A lower bound worked in full for HNAl, (3e, 3o)

The model geometry is Cs, with these bond lengths in Å: Al–N 1.75; N–H 1.02. Angle: H–N–Al 138°. H is the Coulomb Hamiltonian of 3 electrons in the 3 natural orbitals of a ²A″ CASSCF/cc-pVDZ solution, with 9 inner orbitals (8 a′, 1 a″) kept full.

Orbitals (Cs labels; main atomic weights):
1 (a′): on Al; Al 3s 78%, Al 3p 19%
2 (a″): N 2pπ
3 (a″): Al 3pπ

With E_pq = Σ_σ a†_pσ a_qσ, and leaving out the constant energy of the nuclei and inner orbitals, H = Σ h_pq E_pq + ½ Σ (pq|rs)(E_pq E_rs − δ_qr E_ps). The integrals below, rounded to whole millihartrees (mEh), define this finite model, whose lower bounds say nothing about the continuum. Those not related to them by permutation symmetry are zero.
h₁₁ = −887, h₂₂ = −926, h₃₃ = −682, h₂₃ = 21
(11|11) = 359, (22|22) = 615, (33|33) = 367, (11|22) = 219, (11|33) = 348, (22|33) = 233
(12|12) = 3, (13|13) = 85, (23|23) = 16
(11|23) = −17, (12|13) = −11, (22|23) = 66, (23|33) = −19

Enclose its lowest doublet energy E by a trial state and a certificate short enough to check.

Energy bounds are rounded outwards (lower ones down, upper ones up), and floors on eigenvalues and the certificate's constant are rounded down. Gaps come from the printed energies.

The determinant Φ with occupations |210⟩ has E₀ = 2h₁₁ + h₂₂ + (11|11) + 2(11|22) − (12|12) = −1906. These orthogonal functions have its spin:
E₃₁²Φ/2, with coupling to Φ (13|13) = 85, lies −2h₁₁ + 2h₃₃ − (11|11) + (33|33) − 2(11|22) + 2(22|33) + (12|12) − (23|23) = 433 above it
E₂₁E₃₁Φ, with coupling to Φ (12|13) = −11, lies −2h₁₁ + h₂₂ + h₃₃ − (11|11) + (22|22) − 2(11|22) + 2(22|33) + (12|12) − (23|23) = 437 above it
On Φ and these, H − E₀ has the lower triangle [0; 85, 433; −11, 68, 437]. The coefficients 1, −0.2, 0.05 give E ≤ −1906 − 18.0475/1.0425 ≤ −1923.31. Full CI, which is numerically exact, gives E ≤ −1923.364, so the correlation energy E₀ − E is 17.364 mEh.

On 3 electrons, H is a sum over pairs of K = (h + h′)/2 + v, where h and h′ act on the pair's two electrons and v is their repulsion. A doublet has on average 1.5 singlet and 1.5 triplet pairs. Each costs at least K's lowest eigenvalue for its spin (the D condition). The normalized pair 11 has 2×(−887)/2 + 359 = −528.0, and 12 has (−887 − 926)/2 + 219 ± 3. Here are K's blocks, as rounded lower triangles, each with a floor on its eigenvalues that was proved by exact elimination.
Singlet 11, 22, 23, 33: [−528.0; 3.0, −311.0; −15.6, 108.2, −555.0; 85.0, 16.0, −12.0, −315.0] ≥ −599.6
Singlet 12, 13: [−684.5; −17.5, −351.5] ≥ −685.5
Triplet 12, 13: [−690.5; 4.5, −521.5] ≥ −690.7
Triplet 23: −587.0
So E ≥ −1.5×685.5 − 1.5×690.7 = −2064.3, a gap of 812% of the correlation energy.

Holes give the Q condition. The full shell has the Fock elements F₁₁ = −887 + 359 + 2×219 − 3 + 2×348 − 85 = 518, F₂₂ = −926 + 615 + 2×219 − 3 + 2×233 − 16 = 574, F₃₃ = −682 + 367 + 2×348 − 85 + 2×233 − 16 = 746 and F₂₃ = 45, and the energy tr(h + F) = −657. Its 3 holes have −F for h and the same repulsion, and form 1.5 singlet and 1.5 triplet pairs.
Singlet 11, 22, 23, 33: [−159.0; 3.0, 41.0; −15.6, 61.5, −411.0; 85.0, 16.0, −58.7, −379.0] ≥ −467.9
Singlet 12, 13: [−324.0; −50.5, −199.0] ≥ −341.9
Triplet 12, 13: [−330.0; −28.5, −369.0] ≥ −384.1
Triplet 23: −443.0
So E ≥ −657 − 1.5×467.9 − 1.5×443.0 ≥ −2023.4, a gap of 576%.

Subtracting squares first does better. Let γ_pq = ⟨E_pq⟩ and Γ_pq,rs = Σ_στ ⟨a†_pσ a†_qτ a_sτ a_rσ⟩ = Γ_qp,sr = Γ_rs,pq in a real state, so that ⟨H⟩ = Σ h_pq γ_pq + ½ Σ (pr|qs) Γ_pq,rs. ‖B‖² is ⟨B†B⟩ summed over any spin components, and P†_pq = a†_p↑a†_q↓ + a†_q↑a†_p↓ (one term if p = q).
s₁ = ‖P†₂₂‖² = 1 − γ₂₂ + 0.5Γ₂₂,₂₂
s₂ = ‖P†₁₁ + 0.2P†₃₃ − 0.04P†₂₃‖² = 1.0432 − γ₁₁ − 0.0016γ₂₂ − 0.0416γ₃₃ + 0.016γ₂₃ + 0.5Γ₁₁,₁₁ + 0.0016Γ₂₃,₂₃ + 0.0016Γ₂₃,₃₂ + 0.02Γ₃₃,₃₃ − 0.08Γ₁₁,₂₃ + 0.2Γ₁₁,₃₃ − 0.016Γ₂₃,₃₃
s₃ = ‖P†₁₂ − 0.9P†₁₃‖² = 3.62 − 1.81γ₁₁ − γ₂₂ − 0.81γ₃₃ + 1.8γ₂₃ + Γ₁₂,₁₂ + Γ₁₂,₂₁ + 0.81Γ₁₃,₁₃ + 0.81Γ₁₃,₃₁ − 1.8Γ₁₂,₁₃ − 1.8Γ₁₂,₃₁

In ⟨H⟩ − 146.8s₁ − 203.8s₂ − 11.7s₃, these coefficients change:
constant: −146.8 − 1.0432×203.8 − 3.62×11.7 ≥ −401.76
γ₁₁: −887 + 203.8 + 1.81×11.7 ≈ −662.02
γ₂₂: −926 + 146.8 + 0.0016×203.8 + 11.7 ≈ −767.17
γ₃₃: −682 + 0.0416×203.8 + 0.81×11.7 ≈ −664.04
γ₂₃: 42 − 0.016×203.8 − 1.8×11.7 ≈ 17.68
Γ₁₁,₁₁: 179.5 − 0.5×203.8 = 77.6
Γ₁₂,₁₂: 219 − 11.7 = 207.3
Γ₁₂,₂₁: 3 − 11.7 = −8.7
Γ₁₃,₁₃: 348 − 0.81×11.7 ≈ 338.52
Γ₁₃,₃₁: 85 − 0.81×11.7 ≈ 75.52
Γ₂₂,₂₂: 307.5 − 0.5×146.8 = 234.1
Γ₂₃,₂₃: 233 − 0.0016×203.8 ≈ 232.67
Γ₂₃,₃₂: 16 − 0.0016×203.8 ≈ 15.67
Γ₃₃,₃₃: 183.5 − 0.02×203.8 ≈ 179.42
Γ₁₁,₂₃: −22 + 0.08×203.8 ≈ −5.7
Γ₁₁,₃₃: 85 − 0.2×203.8 = 44.24
Γ₁₂,₁₃: −34 + 1.8×11.7 = −12.94
Γ₁₂,₃₁: −22 + 1.8×11.7 = −0.94
Γ₂₃,₃₃: −38 + 0.016×203.8 ≈ −34.74
Sharing each, unrounded, among its equal moments gives new integrals, and a new K.
Singlet 11, 22, 23, 33: [−506.82; 3.00, −298.97; −4.03, 99.59, −467.26; 44.24, 16.00, −18.31, −305.20] ≥ −516.12
Singlet 12, 13: [−516.00; −2.52, −248.99] ≥ −516.03
Triplet 12, 13: [−498.60; −1.58, −400.03] ≥ −498.63
Triplet 23: at least −498.61
So E ≥ −401.76 − 1.5×516.12 − 1.5×498.63 ≥ −1923.89, a gap of 3.0%, and with the short trial state −1923.89 ≤ E ≤ −1923.31.

What each square buys, with the weights optimized afresh each time:
square | E ≥ with those up to it | E ≥ with all but it
s₁ | −1938.4 | −1979.8
s₂ | −1928.4 | −1937.5
s₃ | −1923.9 | −1928.4

A semidefinite program over all squares of aa, a†a† and a†a (DQG) certifies −1923.690 (a gap of 1.9%, in 0.02 s). Adding T1 and T2′, the sums of two squares of cubic operators whose three-electron terms cancel, gives −1923.365 (exact but for rounding).